Power iteration with two-sided bounds for hard-core bosons on a wheel with five spokes

The bonds ⟨ij⟩ are 1–2, 1–5, 1–6, 2–3, 2–6, 3–4, 3–6, 4–5, 4–6, 5–6. N bosons, at most one to a site, have H = Σ [V nᵢnⱼ − t(bᵢ†bⱼ + bⱼ†bᵢ)]. Enclose the lowest eigenvalue E₀ for
  (a) N = 3; t = 3; V = 1
  (b) N = 3; t = 1; V = 1
  (c) N = 3; t = 1; V = 3
  (d) N = 3; t = 1; V = −1

Bounds are rounded outwards (lower ones down, upper ones up). Percentages come from the rounded numbers as printed.

(a) No off-diagonal element is positive, so by Perron–Frobenius some ground state is nonnegative and has every symmetry. Up to the site permutations (1 2 3 4 5) and (1 2)(3 5), the amplitudes (with their weights) are ψ₁ on 111000 (5), ψ₂ on 110100 (5), ψ₃ on 110001 (5), ψ₄ on 101001 (5). The weight w counts the configurations that share an amplitude. H is symmetric for the squared norm Σ wψ², and ⟨H⟩ = Σ wψ(Hψ)/Σ wψ². On the amplitudes, H acts as
  (Hψ)₁ = 2ψ₁ − 6ψ₂ − 6ψ₃ − 3ψ₄
  (Hψ)₂ = −6ψ₁ − 5ψ₂ − 3ψ₃ − 6ψ₄
  (Hψ)₃ = −6ψ₁ − 3ψ₂ + 3ψ₃ − 6ψ₄
  (Hψ)₄ = −3ψ₁ − 6ψ₂ − 6ψ₃ − 4ψ₄

For any positive ψ, E₀ lies between the least and the greatest ratio Hψ/ψ (Collatz–Wielandt), taken entry by entry. A well-chosen constant minus H amplifies the ground state. Apply 5 − H repeatedly, removing common factors. Each row gives valid bounds, rounded outwards, with the first entry that sets each, and the best are kept:
ψ | Hψ | least ratio | greatest ratio
(1, 1, 1, 1) | (−13, −20, −12, −19) | −20.0000 (ψ₂) | −12.0000 (ψ₃)
(18, 25, 17, 24) | (−288, −428, −276, −402) | −17.1200 (ψ₂) | −16.0000 (ψ₁)
(378, 553, 361, 522) | (−6294, −9248, −5976, −8706) | −16.7234 (ψ₂) | −16.5540 (ψ₃)
The last ψ has ⟨H⟩ = −70975720/4257490 ≤ −16.6707.

Hence −16.7234 ≤ E₀ ≤ −16.6707, a gap of 0.30% of the trial energy's depth below the best unsymmetrized configuration (at 1). Numerically (uncertified) E₀ ≈ −16.6710, so the lower bound has over 99% of the slack.

(b) Now
  (Hψ)₁ = 2ψ₁ − 2ψ₂ − 2ψ₃ − ψ₄
  (Hψ)₂ = −2ψ₁ − ψ₂ − ψ₃ − 2ψ₄
  (Hψ)₃ = −2ψ₁ − ψ₂ + 3ψ₃ − 2ψ₄
  (Hψ)₄ = −ψ₁ − 2ψ₂ − 2ψ₃

Apply 3 − H repeatedly:
ψ | Hψ | least ratio | greatest ratio
(1, 1, 1, 1) | (−3, −6, −2, −5) | −6.0000 (ψ₂) | −2.0000 (ψ₃)
(6, 9, 5, 8) | (−24, −42, −22, −34) | −4.6667 (ψ₂) | −4.0000 (ψ₁)
(42, 69, 37, 58) | (−186, −306, −158, −254) | −4.4348 (ψ₂) | −4.2702 (ψ₃)
(312, 513, 269, 428) | (−1368, −2262, −1186, −1876) | −4.4094 (ψ₂) | −4.3831 (ψ₄)
The last ψ has ⟨H⟩ = −13545920/3080290 ≤ −4.3976.

Hence −4.4094 ≤ E₀ ≤ −4.3976, a gap of 0.22% of the trial energy's depth below the best unsymmetrized configuration (at 1). Numerically E₀ ≈ −4.39764, so the lower bound has over 99% of the slack.

(c) Now
  (Hψ)₁ = 6ψ₁ − 2ψ₂ − 2ψ₃ − ψ₄
  (Hψ)₂ = −2ψ₁ + ψ₂ − ψ₃ − 2ψ₄
  (Hψ)₃ = −2ψ₁ − ψ₂ + 9ψ₃ − 2ψ₄
  (Hψ)₄ = −ψ₁ − 2ψ₂ − 2ψ₃ + 4ψ₄

Apply 8 − H repeatedly:
ψ | Hψ | least ratio | greatest ratio
(1, 1, 1, 1) | (1, −4, 4, −1) | −4.0000 (ψ₂) | 4.0000 (ψ₃)
(7, 12, 4, 9) | (1, −24, −8, −3) | −2.0000 (ψ₂) | 0.1429 (ψ₁)
(11, 24, 8, 15) | (−13, −36, −4, −15) | −1.5000 (ψ₂) | −0.5000 (ψ₃)
(101, 228, 68, 135) | (−121, −312, −88, −153) | −1.3685 (ψ₂) | −1.1333 (ψ₄)
The last ψ has ⟨H⟩ = −549980/425170 ≤ −1.2935.

Hence −1.3685 ≤ E₀ ≤ −1.2935, a gap of 1.7% of the trial energy's depth below the best unsymmetrized configuration (at 3). Numerically E₀ ≈ −1.2952, so the lower bound has 98% of the slack.

(d) Now
  (Hψ)₁ = −2ψ₁ − 2ψ₂ − 2ψ₃ − ψ₄
  (Hψ)₂ = −2ψ₁ − 3ψ₂ − ψ₃ − 2ψ₄
  (Hψ)₃ = −2ψ₁ − ψ₂ − 3ψ₃ − 2ψ₄
  (Hψ)₄ = −ψ₁ − 2ψ₂ − 2ψ₃ − 4ψ₄

Apply −1 − H repeatedly:
ψ | Hψ | least ratio | greatest ratio
(1, 1, 1, 1) | (−7, −8, −8, −9) | −9.0000 (ψ₄) | −7.0000 (ψ₁)
(6, 7, 7, 8) | (−48, −56, −56, −66) | −8.2500 (ψ₄) | −8.0000 (ψ₁)
(42, 49, 49, 58) | (−338, −396, −396, −470) | −8.1035 (ψ₄) | −8.0476 (ψ₁)
(296, 347, 347, 412) | (−2392, −2804, −2804, −3332) | −8.0874 (ψ₄) | −8.0806 (ψ₂)
The last ψ has ⟨H⟩ = −20133960/2490890 ≤ −8.0830.

Hence −8.0874 ≤ E₀ ≤ −8.0830, a gap of 0.087% of the trial energy's depth below the best unsymmetrized configuration (at −3). Numerically E₀ ≈ −8.08304, so the lower bound has over 99% of the slack.